Quantum free energy of a curved valley at T = 1/2

With ħ and Boltzmann's constant 1, H = (p_x² + p_y²)/2 + V on the whole plane, and V = (1/2)x² + y² + (1/2)(x² − y)². Bound F = −T ln Z, where Z = tr e^(−H/T).

Bounds are rounded outwards (lower ones down, upper ones up), and the gaps between them come from the printed numbers, unless stated otherwise.

Expanded, V = (1/2)x⁴ − x²y + (1/2)x² + (3/2)y².

Take a Gaussian state centred at (0, 1/9) with covariances [1/3, 0; 0, 1/3] in position and [7/8, 0; 0, 7/8] in momentum. By Wick, ⟨x⁴⟩ = 1/3, ⟨x²y⟩ = 1/27, ⟨x²⟩ = 1/3 and ⟨y²⟩ = 28/81, so ⟨H⟩ = 7/8 + 1/6 − 1/27 + 1/6 + 14/27 = 365/216. The covariances' product has eigenvalues (n + ½)² = 7/24, 7/24, and those Bose occupations give the entropy S = Σ[(n + 1)ln(n + 1) − n ln n] ≈ 0.3395. Any state has ⟨H⟩ − TS ≥ F (Gibbs–Bogoliubov), so F ≤ 1.5201.

Oscillator states |n,m⟩ of frequencies 12/7 and 12/7 about (0, 1/7) have ⟨H⟩ ≈ 0.25521n² + 1.3207n + 1.7321m + 1.5570, whose lowest values are 1.557, 3.133, 3.289, 4.865, 5.021, 5.219. By Peierls's inequality their Boltzmann factors sum to at most Z, so all those with n, m ≤ 17 together give F ≤ 1.5199.

From below, V = (5/6)x² + y² − (1/3)y − 1/18 + P with P = (1/2)(x² − y − 1/3)² ≥ 0. Dropping P lowers every level, and leaves a harmonic well with floor −1/12 at (0, 1/6) and ω² = 5/3, 2. The floor plus Σ T ln(2 sinh(ω/2T)), about −0.08333 + 0.60618 + 0.67664, gives F ≥ 1.1994.

Golden–Thompson, tr e^(A+B) ≤ tr e^A e^B, puts F above its classical value: Z ≤ (T/2π) ∫e^(−V/T). The first factor is 0.07958, and interval arithmetic puts the integral at most 1.4734, so F ≥ 1.0717.

Jensen's inequality for paths about their centroid (Feynman–Hibbs) smears V with variance 1/(12T) = 1/6 into (1/2)x⁴ − x²y + x² + (3/2)y² − (1/6)y + 3/8. The same formula then bounds Z from below, with an integral of at least 0.5739, so F ≤ 1.5432.

Another split, picked for its gap in a larger basis, is V = (5/2)x² + y² − 2y − 2 + P with P = (1/2)(x² − y − 2)². Now keep P, and let Π project on the harmonic well's states of few quanta. The levels of ΠHΠ bound F from above. Replacing P by the smaller PΠ(ΠPΠ)⁻¹ΠP (Bazley–Fox) bounds it from below, and changes only finitely many harmonic levels, so the rest sum exactly. Gaps are relative to the estimated mean energy above V's minimum, Δ ≈ 1.67.
quanta | states | F ≥ | F ≤ | gap/Δ | time
1 | 3 | 0.871 | 1.911 | 62% | <0.01 s
2 | 6 | 1.381 | 1.582 | 12% | <0.01 s
4 | 15 | 1.4936 | 1.4974 | 0.23% | <0.01 s
6 | 28 | 1.49469 | 1.49507 | 0.023% | 0.01 s
8 | 45 | 1.494744 | 1.494780 | 0.0022% | 0.02 s
12 | 91 | 1.4947502 | 1.4947508 | 3.6×10⁻⁵% | 0.04 s
With 15 states the first levels lie in [1.535, 1.538], [3.052, 3.063], [3.21, 3.25], [4.67, 4.78], [4.69, 4.95], [4.97, 5.22]. With the first split, 45 states would leave an unrounded gap of 0.017% of Δ. That split's harmonic bound beats the first row's lower bound.

These are the bounds on F over a range of temperatures, with each simple method's parameters chosen anew.
T | harmonic: F ≥ | classical: F ≥ | 91 states | Gaussian: F ≤ | Peierls: F ≤ | Hibbs: F ≤
1 | 0.669 | 0.847 | [1.102, 1.103] | 1.161 | 1.160 | 1.113
1/2 | 1.199 | 1.071 | [1.494, 1.495] | 1.521 | 1.520 | 1.544
1/4 | 1.269 | 0.864 | [1.535, 1.536] | 1.554 | 1.553 | 1.781
1/8 | 1.272 | 0.599 | [1.536, 1.537] | 1.554 | 1.554 | 2.610